Band bottom of a hexagonal array of antidots with space group P6₂22

A particle in the infinite continuum has H = −∇²/(4π²) + V. The cell is spanned by two unit vectors 120° apart and a perpendicular one of length 1.6. With centres in fractional coordinates, V = 5 in balls of radius 0.17 centred at (0, 1/2, 0), (0, 1/2, 1/3), (1/2, 0, 1/3), (1/2, 0, 2/3), (1/2, 1/2, 0) and (1/2, 1/2, 2/3); and V = 0 elsewhere. Bound its least energy E₀.

Bounds are rounded outwards (lower ones down, upper ones up), and each term in a sum's upper bound is rounded up. Percentage widths come from the printed numbers.

The balls fill f = 6×(4π/3)×0.17³/(1.6×√3/2) ≈ 0.089112 of the cell. So ⟨V⟩ ≈ 0.44556, its variance is σ² ≈ 2.0293, and 0 ≤ E₀ ≤ 0.446. Wave vectors are listed in the reciprocal basis, so exp(2πi G·r) is periodic for integers G = (h, j, l), and |G|² = (4/3)[h² + hj + j² + (75/256)l²]. The ground state is periodic, and every wave but the constant has kinetic energy t = |G|² ≥ 0.390625. Temple's bound fails, since 0.390625 doesn't exceed ⟨V⟩. Capping all those t at 0.390625 lowers H to 0.390625 + V minus 0.390625 times the projector on the constant. So E is a lower bound if 0.390625 + V − E is positive, with harmonic mean at least 0.390625. At E = 0.032 that mean is 1/(0.089112/5.358625 + 0.910888/0.358625) ≈ 0.3911.

The Fourier coefficients are V(G) = V f F S, where F = 3(sin x − x cos x)/x³ at x = 2π|G| × radius, and S is the mean of exp(−2πi G·r) over the centres. Let w sum |V(G)|² over a set of equivalent G, so that by Parseval the w total σ². Among the first shells, it vanishes for (0, 0, 1) and (0, 0, 2). Off the constant, H ≥ t, so by the Schur complement any E below 0.390625 with Σ w/(t − E) ≤ ⟨V⟩ − E is a lower bound. Try E = −0.107, with F and w calculated from unrounded values:

G | count | t | x | F | S | w | w/(t + 0.107) ≤
(1, 0, 0) | 6 | 4/3 | 1.23 | 0.856 | −0.333 | 0.0970 | 0.0674
(1, 0, 1) | 12 | 331/192 | 1.40 | 0.817 | 0.167 − 0.289i | 0.17652 | 0.0965
(1, 0, 2) | 12 | 139/48 | 1.82 | 0.706 | 0.167 + 0.289i | 0.1320 | 0.0440
(0, 0, 3) | 2 | 225/64 | 2.00 | 0.652 | 1 | 0.1689 | 0.0467
(1, 1, 0) | 6 | 4 | 2.14 | 0.612 | −0.333 | 0.0496 | 0.0121
(1, 1, 1) | 12 | 281/64 | 2.24 | 0.581 | 0.167 + 0.289i | 0.0893 | 0.0199

The remaining 1.316, or 65% of σ², has t ≥ 931/192 and adds at most 0.2656. The total, 0.5522, is under ⟨V⟩ − E ≥ 0.5525, so E₀ ≥ −0.107, which is worse than 0.032, and even than min V.

Now keep all waves below t = Λ, and write [g] for a function's matrix in them. Schur's bound subtracts ([V²] − [V]²)/(Λ − E) from [V]. Capping the kinetic energy at Λ replaces [V] by [1/(Λ + V − E)]⁻¹ − Λ + E, since a positive g is at least [1/g]⁻¹. Either way, E is a lower bound if t plus that matrix has no eigenvalue below E.

waves | Λ | Ritz (upper) | Schur | capped | width/(⟨V⟩ − E₀) | time
1 | 0.391 | 0.45 | −1.01 | 0.03 | 187% | 4 ms
23 | 2.90 | 0.31 | −0.15 | 0.15 | 71% | 9 ms
43 | 4.39 | 0.260 | 0.099 | 0.182 | 35% | 13 ms
135 | 8.85 | 0.229 | 0.197 | 0.204 | 11% | 58 ms
391 | 52/3 | 0.223 | 0.210 | 0.212 | 4.9% | 0.7 s
989 | 31.1 | 0.2207 | 0.2159 | 0.2163 | 2.0% | 8.4 s

So 0.2163 ≤ E₀ ≤ 0.2207. The table's percentages take ⟨V⟩ − E₀ as 0.22486. From 135 waves on, the width falls about as Λ^−1.4. The Ritz state has kinetic energy 0.11, and 2.2% of its weight in the balls, which fill 8.9%.

Second-order perturbation theory has Σw/t ≈ 0.0728 + 0.1024 + 0.0456 + 0.0480 + 0.0124 + 0.0203, plus at most 0.2714. Its energy, in [−0.128, 0.145], is provably too low.

At other strengths:

V scaled by | ⟨V⟩ | capped, one wave | E₀ from 391 waves
−1 | −0.446 | −4.647 | [−1.509, −1.425]
0.25 | 0.111 | 0.026 | [0.0881, 0.0894]
1 | 0.446 | 0.032 | [0.212, 0.223]
4 | 1.782 | 0.034 | [0.325, 0.372]